Certified correlations of the spin-(½, 1, ½) Heisenberg ladder with decorated rungs

Each cell n ∈ ℤ has spins aₙ, bₙ and cₙ of lengths ½, 1 and ½ (ħ = 1), and

H = Σₙ [aₙ·aₙ₊₁ + cₙ·cₙ₊₁ − aₙ·bₙ − bₙ·cₙ].

Bound the mean of O = bₙ·aₙ₊₁, averaged over n, in every ground state, and then other correlations.

Bounds, including those on probabilities, are rounded outwards (lower ones down, upper ones up). Widths and probabilities come from the printed bounds.

The spectrum of O runs from −1 to 0.5. A matrix-product state of bond dimension χ = 48 has energy at most U = −1.6993 per cell. A ground state of H is a trial state for H + tΣₙO, so if that operator's energy is at least L(t), then t⟨O⟩ ≥ L(t) − U.

For t = 2, that operator is the sum of the translates of

K = 0.5 a₁·a₂ + 0.5 a₂·a₃ + c₁·c₂ − 0.25 a₁·b₁ − 0.75 a₂·b₂ − 0.75 b₁·c₁ − 0.25 b₂·c₂ + 1.75 b₁·a₂ + 0.25 b₂·a₃.

The lowest sectors of K begin at −3.511 for total spin ½, −3.261 for 3/2 and −2.756 for 5/2. So ⟨O⟩ ≥ (−3.511 + 1.6993)/2 ≥ −0.906.

For t = −1, take

K = a₂·a₃ + c₁·c₂ − a₂·b₂ − b₂·c₂ − b₂·a₃.

The sectors of K begin at 0.5 for total spin 0, −(3 + √17)/4 ≈ −1.781 for 1, −1.759 for 2 and −1 for 3. So ⟨O⟩ ≤ (−1.781 + 1.6993)/(−1) ≤ 0.082.

Averaged over translations, any state's density matrix on the consecutive sites a₁, b₁, c₁, a₂, b₂, c₂, a₃, b₃, c₃ (written a₁…c₃) has equal marginals on its first and last six spins. Minimizing the energy over all such matrices, at round values of t picked with hindsight from the optimization below, gives:

t | L(t) | ⟨O⟩
−1 | −1.480 | ≤ −0.219
−0.5 | −1.516 | ≤ −0.366
−0.2 | −1.6321 | ≤ −0.336
0.2 | −1.8510 | ≥ −0.759
0.5 | −2.050 | ≥ −0.702
1 | −2.426 | ≥ −0.727

With t optimized for each side, and shown rounded, the interval closes as follows. Each row rests on separate certificates, which are not printed. Widths are fractions of the operator's spectral range.

best cluster tried of each length, by L(0) | L(0) | best t (lower, upper) | ⟨O⟩ | width | time
c₁…a₃ | −2.051 | 3.02, −1.153 | −0.946 to 0.076 | 68% | 0.1 s
a₁…c₂ | −2.051 | 3.02, −1.166 | −0.946 to 0.076 | 68% | 0.2 s
a₁…a₃ | −1.912 | 1.87, −0.666 | −0.905 to −0.116 | 53% | 0.3 s
c₁…a₄ | −1.799 | 0.916, −0.538 | −0.787 to −0.321 | 31% | 0.5 s
a₁…c₃ | −1.735 | 0.498, −0.376 | −0.700 to −0.377 | 22% | 1 s

Without any U, a₁…c₃ allows −1 to 0.5; with U = −1.49999 (χ = 1), −0.892 to −0.041; with U = −1.581 (χ = 2), −0.839 to −0.154; with U = −1.673 (χ = 4), −0.745 to −0.315; with U = −1.6921 (χ = 8), −0.714 to −0.359.

The same method bounds other means. The last two columns, from the density matrix that gives L(0) and from the trial state, are uncertified.

operator | spectral range | proved on a₁…c₃ | width | at L(0) | trial state
aₙ·aₙ₊₁ | 1 | −0.452 to −0.336 | 12% | −0.402 | −0.381
aₙ·bₙ | 1.5 | 0.378 to 0.499 | 8.1% | 0.465 | 0.469
cₙ·aₙ₊₁ | 1 | −0.316 to −0.099 | 22% | −0.211 | −0.213
aₙ·cₙ | 1 | 0.121 to 0.243 | 12% | 0.200 | 0.207
bₙ·aₙ₊₁ | 1.5 | −0.700 to −0.377 | 22% | −0.550 | −0.532
bₙ·bₙ₊₁ | 3 | −1.393 to −1.044 | 12% | −1.327 | −1.213
cₙ·aₙ₊₂ | 1 | 0.055 to 0.249 | 19% | 0.202 | 0.190
bₙ·aₙ₊₂ | 1.5 | 0.240 to 0.5 | 17% | 0.466 | 0.428
aₙ·aₙ₊₂ | 1 | 0.121 to 0.25 | 13% | 0.250 | 0.211

These averages over n have consequences. The spins aₙ and aₙ₊₁ are entangled for at least some n, as −0.336 < −0.25, the limit for separable states, and form a singlet with mean probability 58.6 to 70.2%. The spins aₙ and bₙ add up to ½ with mean probability 0.06 to 8.2%. The spins bₙ and bₙ₊₁ are entangled for at least some n, as −1.044 < −1.